Weighted clusters for the spin-1/2 Heisenberg model on a modulated face-centred cubic lattice, J = (−0.5, 0.5, −1)

Spins 1/2 sit on an infinite face-centred cubic lattice with a periodic pattern of couplings. Its 3D cell has two sites (A1, A2), and A1(1,0,0) is A1 shifted by (1,0,0) cells. Each cell's twelve bonds form three symmetry classes:
class 1, J₁ = −0.5: A1–A1(1,0,0), A2–A2(0,1,0) (making chains)
class 2, J₂ = 0.5: A1–A2, A1–A2(−1,0,0), A1–A2(0,1,0), A1–A2(0,0,1), A1–A2(−1,1,0), A1–A2(−1,0,1), A1–A2(0,1,1), A1–A2(−1,1,1) (making a connected net)
class 3, J₃ = −1: A1–A1(0,1,0), A2–A2(1,0,0) (making chains)
H = Σ J Sᵢ·Sⱼ counts each bond once, with ħ = 1. Bound the ground-state energy per site, e.

Bounds are rounded outwards (lower ones down, upper ones up), and a tiny safety margin can shift even round values. Gaps and percentages come from the printed numbers.

Let c₁, c₂, c₃ be the means of ⟨S·S⟩ over each class. Then e = −0.5 c₁ + 2c₂ − c₃. Adding angular momenta shows −c₁ ≥ −1/4 on a bond, −c₃ ≥ −1/4 on a bond and 8c₂ ≥ −5/2 on an eight-arm star. Multiplying by 0.5, 1 and 0.25 and summing gives e ≥ −1.0000.

Any state bounds e from above. These repeat a unit along the given cell vectors, perhaps with commuting or disjoint gates on top, so that interval arithmetic can evaluate them on the infinite lattice.
optimized unit | repeated by | e ≤
two unentangled spins | (1,0,0) (0,1,0) (0,0,1) | −0.875 + 10⁻⁶
two spins with 12 commuting gates exp(−iθSᶻSᶻ), one a bond, in local axes | (1,0,0) (0,1,0) (0,0,1) | −0.9229
one 14-site cluster | (2,1,0) (1,−1,−1) (0,2,−1) | −0.8975
one 16-site cluster joined by four 4-site gates | (2,−1,1) (1,2,0) (1,−1,−1) | −0.9097

For Anderson's cluster bound, spread one cell's total couplings, −1 for c₁, 4 for c₂ and −2 for c₃, over the matching terms in a cluster, to make an operator W. Averaged over its symmetry copies, ⟨W⟩ = 2e in the ground state, so e ≥ λ/2 for its lowest eigenvalue λ. The weights can be tuned, and other terms added with weights that cancel over equivalent places, since neither changes that average. These are six of 50 clusters tried with tuned weights, each the best trade-off of bound and simplicity in its size range, except III, picked as a weaker contrast:
I, a square with two of its 26 neighbours: A1, A1(1,0,0), A1(1,1,0), A1(0,1,0), A2(0,1,0), A2(0,1,1)
II, A1 with eight of its twelve neighbours: A1, A2, A2(−1,0,0), A2(0,1,0), A2(0,0,1), A2(−1,1,0), A2(−1,0,1), A2(0,1,1), A2(−1,1,1)
III, a square with six of its 26 neighbours: A1, A1(1,0,0), A1(1,1,0), A1(0,1,0), A2(0,1,0), A2(0,1,1), A2(1,1,0), A2(−1,1,0), A2(1,1,1), A2(−1,1,1)
IV, A1 with eight of its twelve neighbours and two further sites: A1, A2, A2(−1,0,0), A2(0,1,0), A2(0,0,1), A2(−1,1,0), A2(−1,0,1), A2(0,1,1), A2(−1,1,1), A1(0,0,1), A1(0,0,−1)
V, A1 with eight of its twelve neighbours and four further sites: A1, A2, A2(−1,0,0), A2(0,1,0), A2(0,0,1), A2(−1,1,0), A2(−1,0,1), A2(0,1,1), A2(−1,1,1), A1(1,1,0), A1(1,−1,0), A1(−1,1,0), A1(−1,−1,0)
VI, a class-3 bond with 14 of its 18 neighbours: A1, A1(0,1,0), A1(0,−1,0), A1(0,2,0), A2(0,1,0), A2(−1,1,0), A2(0,1,1), A2(−1,1,1), A2, A2(−1,0,0), A2(0,0,1), A2(−1,0,1), A2(0,2,0), A2(−1,2,0), A2(0,2,1), A2(−1,2,1)

The table has certified lower bounds on e, with the number of free weights in brackets. The gap is from a row's best bound to the best trial state's energy, relative to that energy's magnitude, 0.9229.
cluster | sites | bonds by class | equal weights | tuned weights | added pair terms | added four-site terms | gap | seconds
I | 6 | 2+8+2 | −1.1251 | none free | none free | none free | 22% | <0.1
II | 9 | 4+8+4 | −1.0001 | none free | none free | none free | 8.4% | 0.1
III | 10 | 2+16+6 | −1.0758 | −1.0629 (2) | −1.0629 (3) | −1.0629 (8) | 15% | 0.9
IV | 11 | 4+16+4 | −1.0523 | −1.0001 (1) | −1.0001 (2) | −1.0001 (5) | 8.4% | 0.3
V | 13 | 4+16+4 | −1.0725 | −1.0001 (1) | −1.0001 (3) | none free | 8.4% | 0.8
VI | 16 | 8+24+9 | −1.0144 | −0.9718 (5) | −0.9707 (8) | not run | 5.2% | 14
On VI, tuned weights close 47% of the gap from −1.0144 and added pair terms 1.2%. The 9 sites of II beat the 10 of III by 0.0628.

Number the sites of VI from 1 to 16. Each row's terms share its weight evenly.
for | terms | equal weight | mean in a ground state of that W | tuned weight
c₁ | 5–9, 5–13, 6–10, 6–14, 7–11, 7–15, 8–12, 8–16 | −1 | 0.237 | −1
c₂ | 1–5, 1–6, 1–7, 1–8, 2–5, 2–6, 2–7, 2–8 | 4/3 | −0.302 | 1.6
c₂ | 1–9, 1–10, 1–11, 1–12, 2–13, 2–14, 2–15, 2–16 | 4/3 | −0.312 | 2.3
c₂ | 3–9, 3–10, 3–11, 3–12, 4–13, 4–14, 4–15, 4–16 | 4/3 | −0.364 | 0.1
c₃ | 1–2 | −2/9 | 0.217 | −3.1
c₃ | 1–3, 2–4 | −4/9 | 0.235 | 0.1
c₃ | 5–6, 7–8 | −4/9 | 0.250 | 0.4
c₃ | 9–10, 11–12, 13–14, 15–16 | −8/9 | 0.250 | 0.6
Equal weights let c₂ be −0.364 on 3–9 but −0.302 on the equivalent 1–5. Tuning gives these two terms the weights 0.013 and 0.20, and both means become −0.301 in a mixture of the tuned W's lowest states. For total Sᶻ = 2, 3, 4, 5, 6, W's lowest levels are −1.9442, −1.9442, −1.9442, −1.9401, −1.9352, and no other sector goes below the least of them. With these rounded weights, interval Cholesky factorization proves W ≥ −1.9442, so e ≥ −0.9721. The table's −0.9718 comes from a separate certificate, with the weights tuned to seven decimals.

That optimum still tells apart operators that the lattice makes equivalent. Added terms equalize the set below, the best of up to four tried, using one of the three further free weights.
added terms | mean beforehand | weight
S·S on 1–13, 1–14, 1–15, 1–16, 2–9, 2–10, 2–11, 2–12 | −0.261 | 0.3
S·S on 3–5, 3–6, 3–7, 3–8, 4–5, 4–6, 4–7, 4–8 | −0.279 | −0.3
The eight earlier weights are now −1, 1.78, 2.29, −0.07, −2.47, −0.55, 0.38, 0.64. With this rounding, W ≥ −1.9416, so e ≥ −0.9708, a gain of 0.0013. The table's −0.9707 comes from a separate certificate, with all eight free weights tuned to seven decimals.

The best lower bound is the table's entry for VI with added pair terms, whose certificate isn't printed. So −0.9707 ≤ e ≤ −0.9229, which is 0.0479 to 0.0957 below the unentangled state's −0.875. Quantum Monte Carlo on 1200 sites at temperature 1/40 gives an uncertified −0.9302 ± 0.0002, 85% of the way from the lower bound to the upper.
uncertified mean | optimum of cluster VI | best trial state | difference × coefficient in e
c₁ | 0.2482 | 0.2411 | 0.0036
c₂ | −0.3006 | −0.2806 | 0.0400
c₃ | 0.2454 | 0.2411 | 0.0043
The last column adds up to 0.0479, which differs from cluster VI's gap of 0.0478 owing to rounding.

Reusing cluster II, without added terms, at other values of J₁ gives these bounds, beside its uncertified means:
J₁ | e ≥ | c₁ | c₂ | c₃
−1.1 | −1.1501 | 0.25 | −0.31 | 0.25
−0.9 | −1.1001 | 0.25 | −0.31 | 0.25
−0.7 | −1.0501 | 0.25 | −0.31 | 0.25
−0.3 | −0.9501 | 0.25 | −0.31 | 0.25
−0.1 | −0.9001 | 0.25 | −0.31 | 0.25
0.3 | −0.8001 | 0.25 | −0.31 | 0.25
Used as a trial state at another J₁, the original ground state has energy e + (c₁)(J₁ + 0.5), which can't be below that row's bound. Since e ≤ −0.9229, J₁ = 0.3 gives c₁ ≥ (−0.8001 + 0.9229)/0.8 ≥ 0.153.